Bounding an observable with 2-RDM conditions: 6 electrons in 7 orbitals of the molecule N=[Si]=N with its N1–Si and Si–N3 bonds stretched to 2.75 Å

The molecule H₂N₂Si (SMILES N=[Si]=N, with its heavy atoms numbered from the left), with its N1–Si and Si–N3 bonds stretched from 1.60 to 2.75 Å. Bond lengths in Å: N3–H5 1.01. We keep 6 electrons in 7 localized RHF/cc-pVDZ orbitals, and freeze the other 24. Filled in the mean field: 1 = σ(N3–H5), 2 = p(N3), 3 = p(Si). Empty: 4 = pz(Si), 5 = p(N1), 6 = p′(N3), 7 = σ*(N3–H5).

H = Σ h_pq E_pq + ½ Σ (pq|rs)(E_pq E_rs − δ_qr E_ps), where E_pq = a_p†a_q + b_p†b_q, and a and b annihilate up and down electrons. Our bounds are for this finite model, defined by these rounded integrals, with h_pq = h_qp, (pq|rs) = (qp|rs) = (rs|pq) and all others zero. Repulsion integrals under 3 were replaced by their mean field. All energies are in millihartree.
h11 = −3076, h22 = −2554, h33 = −1394, h44 = −1261, h55 = −711, h66 = −2510, h77 = −1989, h13 = −17, h14 = 16, h16 = −18, h17 = −342, h23 = 4, h24 = −98, h35 = 137, h36 = −377, h37 = 14, h45 = −3, h46 = 3, h47 = −6, h56 = 47, h57 = −5, h67 = −11
(11|11) = 782, (11|22) = 563, (11|33) = 195, (11|44) = 164, (11|55) = 98, (11|66) = 554, (11|77) = 679, (22|22) = 652, (22|33) = 211, (22|44) = 184, (22|55) = 106, (22|66) = 588, (22|77) = 516, (33|33) = 317, (33|44) = 301, (33|55) = 236, (33|66) = 236, (33|77) = 187, (44|44) = 371, (44|55) = 201, (44|66) = 201, (44|77) = 160, (55|55) = 657, (55|66) = 117, (55|77) = 97, (66|66) = 657, (66|77) = 511, (77|77) = 656
(12|12) = 49, (13|13) = 4, (16|16) = 44, (17|17) = 167, (23|23) = 3, (24|24) = 5, (26|26) = 32, (27|27) = 25, (34|34) = 17, (35|35) = 47, (36|36) = 47, (45|45) = 3, (46|46) = 3, (67|67) = 27
(11|14) = −8, (11|17) = 55, (11|24) = 36, (11|35) = −25, (11|36) = 105, (11|37) = −4, (11|56) = −10, (22|14) = −4, (22|17) = 136, (22|24) = 42, (22|35) = −28, (22|36) = 109, (22|37) = −4, (22|56) = −10, (33|16) = 9, (33|17) = 22, (33|24) = −6, (33|35) = −29, (33|36) = −29, (33|37) = 3, (33|56) = 9, (44|16) = 7, (44|17) = 15, (44|24) = −12, (44|35) = −38, (44|36) = −38, (44|37) = 3, (44|56) = 11, (55|16) = 3, (55|17) = 6, (55|24) = −6, (55|35) = 119, (55|36) = −32, (55|56) = −11, (66|14) = −4, (66|16) = 3, (66|17) = 146, (66|24) = 35, (66|35) = −32, (66|36) = 119, (66|37) = −3, (66|47) = −3, (66|56) = −11, (77|14) = −6, (77|17) = 17, (77|24) = 32, (77|35) = −24, (77|36) = 94, (77|37) = −4, (77|56) = −9
(12|14) = 5, (12|27) = 28, (12|47) = 3, (13|16) = 12, (13|67) = 8, (14|27) = 3, (16|37) = 7, (16|67) = 30, (17|24) = 12, (17|35) = −4, (17|36) = 32, (17|47) = −3, (17|56) = −4, (23|26) = 9, (24|36) = 12, (26|46) = 3, (27|47) = 3, (34|45) = −6, (34|46) = −6, (35|56) = −7, (36|56) = −7, (37|67) = 6

We want two-sided bounds on A = S2·S4, the spin correlation of p(N3) and pz(Si), in the lowest singlet. Which conditions matter for it? The variational 2-RDM (two-electron reduced density matrix) lower bound, or bootstrap, is a semidefinite program. Its unknowns are the one- and two-body moments (expectation values), and it minimizes ⟨H⟩ under conditions that the true state meets. The moments that it finds, the minimizer, need not be those of any state. They can be taken real, and averaged over spin rotations. We start with the sum rules ⟨N⟩ = 6, ⟨E_pq N⟩ = 6⟨E_pq⟩ and ⟨S²⟩ = 0, and with ⟨O†O⟩ ≥ 0 for every O that removes two electrons (the P condition), adds two (Q) or moves one (G). To bound A, we minimize ⟨A⟩ or ⟨−A⟩ instead, with the ceiling ⟨H⟩ ≤ −8667.09, which is just above the energy of multireference CISD (up to two electrons moved from 2111010, 2121000 or 2220000). We build several such CI states with the help of the exact eigenvector, and pick one with a small error. At each step we try further conditions, going on to larger ones, up to a limit, if none gains much. We shortlist them by their results, and from that list keep the cheapest that narrows the range at least three quarters as much as the best. Tables also give the gain in the energy bound.

For orbital 1, say, n1 = E11, m1 = 2 − n1, S1 is its spin, and z1, s1 and d1 project on zero, single and double occupation. A configuration lists the number of electrons in each orbital. We compare with a trial state, here the lowest singlet eigenvector, at −8667.886. Its main configurations, with their weights rounded down, are 2111010 70.0%, 2121000 21.0%, 2220000 3.0%, 2210010 2.6%, 2101020 0.92%, 0111012 0.57%. Numbers are computed in floating point unless they are called proved. Proved bounds are rounded outwards. Unproved energies and gains can be off by 1 in their last digit, as we round them so that they add up. Working uses the printed numbers, an expectation value given without working uses the unrounded moments, and a 0 may be a small number rounded.

The trial state has ⟨A⟩ = −0.5631. Adding λA to H, made Hermitian, would change its energy by λ⟨A⟩ − ½χλ² to second order, with χ = 2 per hartree. So actual states with a small extra energy g can shift ⟨A⟩ by about √(2χg). P, Q and G bound the energy by −8676.763, which is g = 9.673 below the ceiling, and that suggests a range of ±0.1967. Diagonalizing H + λA for all λ shows that actual singlet states within that g shift it by −0.1471 and +0.2348 at most.

Step 1. The range is −0.7500 to −0.2841, a width of 0.4659. We always look at the end that is further from the trial state's value. Here that is the upper end, the minimizer of ⟨−A⟩. We show a few of the moments, rounded, in units of 10⁻⁴. We mostly pick ones that differ a lot from the trial state's, or that A or a test below depends on.
moment | meaning | trial state | minimizer
d7 | σ*(N3–H5) doubly occupied | 79 | 135
z1 | σ(N3–H5) empty | 79 | 135
S2·S3 | spin correlation of p(N3) and p(Si) | −3121 | −5358
S2·S4 | spin correlation of p(N3) and pz(Si) | −5631 | −2841
S6·S7 | spin correlation of p′(N3) and σ*(N3–H5) | −27 | −25
E71 | an electron from σ(N3–H5) to σ*(N3–H5) | −120 | −218
E42m2 | an electron from p(N3) to pz(Si), times holes in p(N3) | 402 | 884
Against the trial state, the minimizer changes the terms of H that move no electrons by −25.30. Among the others, it saves most on moving an electron from σ(N3–H5) to σ*(N3–H5) (−5.04), then a pair from σ(N3–H5) to σ*(N3–H5) (−4.67).

In the first two steps we search separately for broken equations ⟨[H, E_pq]⟩ = 0, and may reserve a numbered test for one of them, even if other kinds of test promise more. To find the other numbered tests, we scan thousands of simple inequalities at the minimizer, and pick a few that it breaks, favouring short ones with a large estimated gain.

(1) An eigenstate's energy doesn't change to first order when pz(Si) is rotated into p(N3), so ⟨[H, E24]⟩ = 0. We write out the commutator's largest terms, with the moments as plain numbers, and add the others last.
⟨[H, E24]⟩ = ⟨−252 E42 − 458 E42m2 + 147 E42E63 + 42 s2 − 108 S2·S4 + 387 E42n6 − 27 + …⟩ = −252(−0.2439) − 458(0.0884) + 147(−0.2654) + 42(0.8746) − 108(−0.2841) + 387(−0.0736) − 27 + (−18.16) ≈ −24.27, which is impossible.

(2) An odd number of electrons in p′(N3) leaves a net spin. With Y = n6 − 1 and T = S6 + 2 S7, Y + 2Tz is odd, so its square is at least 1, and averaging over rotations gives 3Y² + 4T² ≥ 3.
⟨Y²⟩ = ⟨1 − n6 + 2 d6⟩ = 10000 − 8257 + 2(174) = 2091
⟨T²⟩ = ⟨¾ s6 + 3 s7 + 4 S6·S7⟩ = ¾(7908) + 3(11) + 4(−25) = 5864
⟨3Y² + 4T² − 3⟩ = 3(2091) + 4(5864) − 30000 = −271, which is impossible. The trial state gives 426.

(3) The spin of σ(N3–H5) can't pair fully with p(Si) and pz(Si) at once. They have spin j ≤ 1, and its product with a spin ½ is at least −(j + 1)/2. So S1·(S3 + S4) ≥ −s1.
⟨s1 + S1·S3 + S1·S4⟩ = 13 + (−26) + (−17) = −30, which is impossible. The trial state gives 31.

Erdahl's T1 condition is ⟨O†O + OO†⟩ ≥ 0 for any sum O of products of three annihilators. The three-body terms cancel. T2 is like T1, but for products of a creator followed by two annihilators. Three sets in braces give the orbitals for each of O's three factors. Doublet or quartet limits O to that spin. We can ask that a few orbitals have a positive reduced density matrix, with only the electron numbers and spins that the other orbitals can complete. Its higher moments are new unknowns, shared with any other condition on those orbitals. The Brillouin conditions are ⟨[H, E_pq]⟩ = 0, which holds in any eigenstate. The stability condition is ⟨[O†, [H, O]]⟩ ≥ 0 for every combination O of the E_pq, which keeps N and S and so can't lower the energy.
A condition's cost is its number of Lagrange multipliers: one for an equation or inequality, and r(r + 1)/2 for each spin block with r rows, which makes 3724 for P, Q and G.
To search for good orbitals for a type of condition, we estimate the gains of many choices for the end that we look at, solve with up to three of the most promising, and list the best for that end. Other candidates may just take the orbitals of a numbered test. In all we solve with 16 conditions, and list 10.
condition | cost | energy gain | least ⟨A⟩ | greatest ⟨A⟩ | width
(1) alone | 1 | 0.000 | −0.7500 | −0.2915 | 0.4585
density matrix of {6,7} | 15 | 0.023 | −0.7500 | −0.2855 | 0.4645
Brillouin conditions | 21 | 0.000 | −0.7491 | −0.2932 | 0.4559
density matrix of {1,6,7} | 105 | 1.266 | −0.7499 | −0.3112 | 0.4387
(3) for every choice of orbitals | 105 | 0.131 | −0.7500 | −0.2884 | 0.4616
density matrix of {1,3,4} | 105 | 0.262 | −0.7500 | −0.2893 | 0.4607
T1 on {2,3}{3,4}{2,4,6} | 130 | 0.997 | −0.7036 | −0.3093 | 0.3943
T2 on {2,3,6}†{2,4}{3,4,6} | 681 | 1.175 | −0.6989 | −0.3188 | 0.3801
quartet T2 on {1,3,4,7}†{1,4,6,7}{3,4,6,7} | 820 | 1.828 | −0.7162 | −0.3167 | 0.3995
stability condition | 1225 | 0.000 | −0.7500 | −0.2841 | 0.4659
The Brillouin conditions close 0% of the energy gap, and 2% of the range. We keep T1 on {2,3}{3,4}{2,4,6}.

Step 2. We look at the upper end, the minimizer of ⟨−A⟩.
moment | meaning | trial state | minimizer
d7 | σ*(N3–H5) doubly occupied | 79 | 136
m1n7 | holes in σ(N3–H5) times electrons in σ*(N3–H5) | 383 | 550
S2·S4 | spin correlation of p(N3) and pz(Si) | −5631 | −3093
S3·S6 | spin correlation of p(Si) and p′(N3) | −4153 | −2351
E71 | an electron from σ(N3–H5) to σ*(N3–H5) | −120 | −245

(4) W = S6·S7 − S3·S7 vanishes unless σ*(N3–H5) has an unpaired electron. If only orbital 6 has one too, W ≥ −¾, and if only 3 has, W ≥ −¼. If both have, W is 0 in the quartet and ±½√3 in the doublets. So, rounding down, W ≥ −⅞ s7.
⟨⅞ s7 + S6·S7 − S3·S7⟩ = ⅞(14) + (−31) − 32 ≈ −51, which is impossible. The trial state gives 39.

(5) An odd number of electrons in σ(N3–H5), p(Si) and σ*(N3–H5) leaves a net spin. With Y = m1 + m3 − n7 − 1 and T = S1 + S3 − S7, Y + 2Tz is odd, so 3Y² + 4T² ≥ 3.
⟨Y²⟩ = ⟨1 − m1 − m3 + 3 n7 + 2 z1 + 2 z3 + 2 d7 + 2 m1m3 − 2 m1n7 − 2 m3n7⟩ = 10000 − 286 − 8174 + 3(285) + 2(134) + 2(271) + 2(136) + 2(260) − 2(550) − 2(280) = 2337
⟨T²⟩ = ⟨¾ s1 + ¾ s3 + ¾ s7 + 2 S1·S3 − 2 S1·S7 − 2 S3·S7⟩ = ¾(17) + ¾(7631) + ¾(14) + 2(−25) − 2(−4) − 2(32) = 5640.5
⟨3Y² + 4T² − 3⟩ = 3(2337) + 4(5640.5) − 30000 = −427, which is impossible. The trial state gives 206.

Braces limit O to some orbitals. Three-positivity is ⟨O†O⟩ ≥ 0 for every O with terms of degree one and three, with the three-body moments as new unknowns. A triangle inequality says that the probabilities of an occupation pattern on three spin orbitals and of its opposite have a nonnegative sum.
We solve with 17 conditions, and list 9.
condition | cost | energy gain | least ⟨A⟩ | greatest ⟨A⟩ | width
(5) alone | 1 | 0.064 | −0.7035 | −0.3119 | 0.3916
Brillouin conditions | 21 | 0.006 | −0.6983 | −0.3155 | 0.3828
density matrix of {3,6,7} | 105 | 0.305 | −0.7020 | −0.3146 | 0.3874
(4) for every choice of orbitals | 210 | 0.205 | −0.7023 | −0.3142 | 0.3881
T1 on {1,3,6,7} | 220 | 1.938 | −0.6924 | −0.3402 | 0.3522
T2 on {1,7}†{1,7}{2,3,6} | 378 | 2.418 | −0.6884 | −0.3505 | 0.3379
all triangle inequalities | 728 | 0.160 | −0.7025 | −0.3140 | 0.3885
three-positivity on {1,6,7} | 1094 | 1.521 | −0.6964 | −0.3364 | 0.3600
T1 on {1,4,7}{1,4,6,7}{2,3,4,6,7} | 1411 | 4.346 | −0.6723 | −0.3906 | 0.2817
We keep T1 on {1,4,7}{1,4,6,7}{2,3,4,6,7}.

Step 3. We look at the upper end, the minimizer of ⟨−A⟩.
moment | meaning | trial state | minimizer
S2·S3 | spin correlation of p(N3) and p(Si) | −3121 | −4288
S2·S4 | spin correlation of p(N3) and pz(Si) | −5631 | −3906
S4·S6 | spin correlation of pz(Si) and p′(N3) | −3112 | −4299
E71 | an electron from σ(N3–H5) to σ*(N3–H5) | −120 | −203
E42E63 | electrons from p(N3) to pz(Si) and from p(Si) to p′(N3) | −2698 | −3888

T2′ extends T2 by letting each of its two squares add its own single annihilators, on any of the same orbitals, to O.
We solve with 19 conditions, and list 10.
condition | cost | energy gain | least ⟨A⟩ | greatest ⟨A⟩ | width
Brillouin conditions | 21 | 0.010 | −0.6678 | −0.3947 | 0.2731
T2′ on {2,3}†{3,6}{2,4,6} | 520 | 0.140 | −0.6673 | −0.3989 | 0.2684
T2 on {2,3,4,6}†{2,4}{2,4,6} | 606 | 0.127 | −0.6682 | −0.3968 | 0.2714
T2′ on {2,3,6} | 606 | 0.032 | −0.6709 | −0.3944 | 0.2765
all triangle inequalities | 728 | 0.000 | −0.6723 | −0.3906 | 0.2817
three-positivity on {3,4,6} | 1094 | 0.628 | −0.6668 | −0.4212 | 0.2456
density matrices of {2,3,4,6} and {2,3,5,6} | 1804 | 1.943 | −0.6493 | −0.4555 | 0.1938
T2 on {2,3,4,6} | 2380 | 0.687 | −0.6598 | −0.4141 | 0.2457
T1 on {1,2,3,4,6,7} | 2695 | 0.526 | −0.6599 | −0.4156 | 0.2443
quartet T2 on {1,2,3,5,6,7}†{1,3,4,6,7}{2,3,4,6,7} | 4095 | 0.293 | −0.6635 | −0.4076 | 0.2559
We keep the density matrices of {2,3,4,6} and {2,3,5,6}.

Step 4. We look at the upper end, the minimizer of ⟨−A⟩.
moment | meaning | trial state | minimizer
S2·S3 | spin correlation of p(N3) and p(Si) | −3121 | −4033
S2·S4 | spin correlation of p(N3) and pz(Si) | −5631 | −4555
S4·S6 | spin correlation of pz(Si) and p′(N3) | −3112 | −4016
E71 | an electron from σ(N3–H5) to σ*(N3–H5) | −120 | −124
E42E63 | electrons from p(N3) to pz(Si) and from p(Si) to p′(N3) | −2698 | −3318

We solve with 12 conditions, and list 9.
condition | cost | energy gain | least ⟨A⟩ | greatest ⟨A⟩ | width
Brillouin conditions | 21 | 0.040 | −0.6451 | −0.4595 | 0.1856
density matrices of {1,2,3}, {1,2,4}, {1,2,5} and {1,2,7} | 420 | 0.031 | −0.6490 | −0.4562 | 0.1928
all triangle inequalities | 728 | 0.000 | −0.6493 | −0.4555 | 0.1938
density matrix of {1,3,6,7} | 902 | 0.188 | −0.6466 | −0.4607 | 0.1859
doublet T1 on {1,2,3,4,6,7} | 2485 | 0.307 | −0.6442 | −0.4636 | 0.1806
T1 on {1,2,3,4,6,7} | 2695 | 0.307 | −0.6442 | −0.4636 | 0.1806
T2′ on {2,3,4,7}†{2,3,4}{2,3,4,6} | 2785 | 0.013 | −0.6492 | −0.4559 | 0.1933
all of T1 | 6958 | 0.479 | −0.6415 | −0.4680 | 0.1735
T2′ on {2,3,4,6,7}†{2,3,4}{2,3,4,6,7} | 7705 | 0.116 | −0.6473 | −0.4572 | 0.1901
We keep all of T1.

For comparison, we add whole conditions to P, Q and G in place of ours.
condition | cost | energy gap | width | width with the Brillouin conditions too
all of T1 | 6958 | 2.844 | 0.2365 | 0.2296
all of T2′ | 74781 | 1.482 | 0.1879 | 0.1819

For the conditions that we kept, the Lagrange multipliers write A and −A as constants plus terms with nonnegative expectation values (sum-of-squares certificates, too long to print). Rounding them and the trial state, checking in exact arithmetic and rounding the result outwards proves −0.6415 ≤ ⟨A⟩ ≤ −0.4679.